Seven s and d bosons between the U(5), O(6) and SU(3) limits: the lowest L = 6 level

In the interacting boson model of a nucleus, seven bosons occupy one s and five d states. With n_d the number of d bosons, d̃_m = (−1)^m d_(−m) and T_k = [d† × d̃] coupled to rank k,
H = 25 n_d − Q·Q, Q = d†s + s†d̃ − 0.8 (√7/2) T₂,
in units of the quadrupole strength. Bound E, the lowest energy with angular momentum L = 6.

After allowing for any numerical error, bounds are rounded outwards (lower ones down, upper ones up), and gaps come from the printed numbers. In the pair matrices, diagonal elements are rounded down, and the others away from zero.

Q = 0.2 Q′ + 0.8 Q″ mixes generators of O(6) and SU(3), so Q·Q = 0.2 Q′·Q′ + 0.8 Q″·Q″ − 0.28 T₂·T₂. In the labels σ of O(6) and τ of O(5), Q′·Q′ = σ(σ + 4) − τ(τ + 3), while Q″·Q″ = C/2 − 3L(L + 1)/8 with the SU(3) Casimir C = λ² + μ² + λμ + 3λ + 3μ, and T₂·T₂ = [4n_d(n_d + 5) − 4τ(τ + 3) + L(L + 1)]/14. So at L = 6, H = f − 0.2 σ(σ + 4) − 0.4 C, with f = 25.4 n_d + 0.08 n_d² + 0.12 τ(τ + 3) + 13.44, and E is at least the sum of the parts' minima. This L allows τ = 3, 4, 5, 6, 7 with n_d = τ, τ + 2, …, and f is least at n_d = 3, τ = 3. With σ ≤ 7 and C ≤ 14·17 (at λ = 14, μ = 0), E ≥ 92.52 − 15.4 − 95.2 ≥ −18.08. The first two parts both conserve τ, and together are tridiagonal in n_d, since σ(σ + 4) = 7·11 − P†P with P = d̃·d̃ − s². At τ = 3 the diagonal is (79.52, 134, 192.32) and the off-diagonal −0.2·(√264, √104), with no eigenvalue below 79.32. Next, τ = 4 has none below 105.36, τ = 5 none below 132.19 and τ = 6 none below 159.80, nor does the remaining τ. So E ≥ 79.32 − 95.2 ≥ −15.88.

H is also a sum over 21 pairs, once one-body terms are shared among 6 partners. On the pair states (s², d²) of spin 0, (sd, d²) of spin 2 and d² of spin 4, the pair Hamiltonian, rounded so that its lowest eigenvalues can only fall, is [−1.6667, −4.4722; −4.4722, 5.3866], [0.98, 2.9934; 2.9934, 8.1066] and 6.9866, with lowest eigenvalues ≥ −3.8355, −0.1105 and 6.9866. So E ≥ 21·(−3.8355) ≥ −80.55. Fixing ⟨L·L⟩ = 42 gives −17.39. That optimum is no state, since its unrounded moments give ⟨|d†s − s†d̃|²⟩ ≈ −6.4.

Squares of one-body operators can't be negative, so they can be subtracted from H first, as can any multiple of L·L − 42, which vanishes in this sector. The best choice, rounded, is O₁†·O₁ + 0.89 (L·L − 42), with O₁ = −0.4 d†s + 1.1 s†d̃ + 0.1 (√7/2) T₂. The pair matrices become [−0.1534, −2.5044; −2.5044, 15.6225], [0.162, 2.8624; 2.8624, 13.045] and −0.5525, with lowest eigenvalues ≥ −0.5415, −0.4454 and −0.5525. So E ≥ 21·(−0.5525) ≥ −11.61. Unrounded, the bound is −11.23. Reoptimized, it falls to −17.39 without the squares of rank 2, while any other one kind can be left out to these digits.

The lowest L = 6 states of the three symmetry limits, and diagonalization (31 states), give upper bounds. The relaxations' moments are uncertified.
source | bound on E | ⟨n_d⟩ | ⟨n_d²⟩ | ⟨Q·Q⟩
U(5) vibrator | ≤ 22.73 | 3.00 | 9.00 | 52.28
O(6) γ-soft rotor | ≤ 26.32 | 3.75 | 15.11 | 67.43
SU(3) rotor | ≤ 31.58 | 4.85 | 24.72 | 89.57
diagonalization | ≤ 8.59 | 3.45 | 12.47 | 77.69
with squares (40 ms) | ≥ −11.23 | 1.88 | 11.50 | 58.30
pairs and L·L (20 ms) | ≥ −17.39 | 2.02 | 14.13 | 67.87
So −11.23 ≤ E ≤ 8.59, with the lower bound from the unrounded squares, which aren't printed. Relative to the quadrupole energy 77.69, the gaps are 34% for the separate Casimirs, 31% for the tridiagonal bound, 33% for pairs with ⟨L·L⟩ fixed and 26% with squares. Those last two fix only the mean of L·L, and mixing 1/5 of the true L = 14 level into the L = 0 one meets that at the energy (1/5)·146.72 + (4/5)·(−47.51) ≈ −8.66, which no positivity condition could exclude.

Two lower bounds and the upper bound, for even L up to 8:
L | tridiagonal | with squares | E ≤
0 | −102.55 | −48.23 | −47.51
2 | −77.06 | −43.01 | −33.83
4 | −48.16 | −30.71 | −15.07
6 | −15.88 | −11.23 | 8.59
8 | 19.76 | 15.42 | 36.84
E(2) − E(0) lies between 4.50 and 14.40, and the ratio [E(4) − E(0)]/[E(2) − E(0)] between 1.21 and 7.21.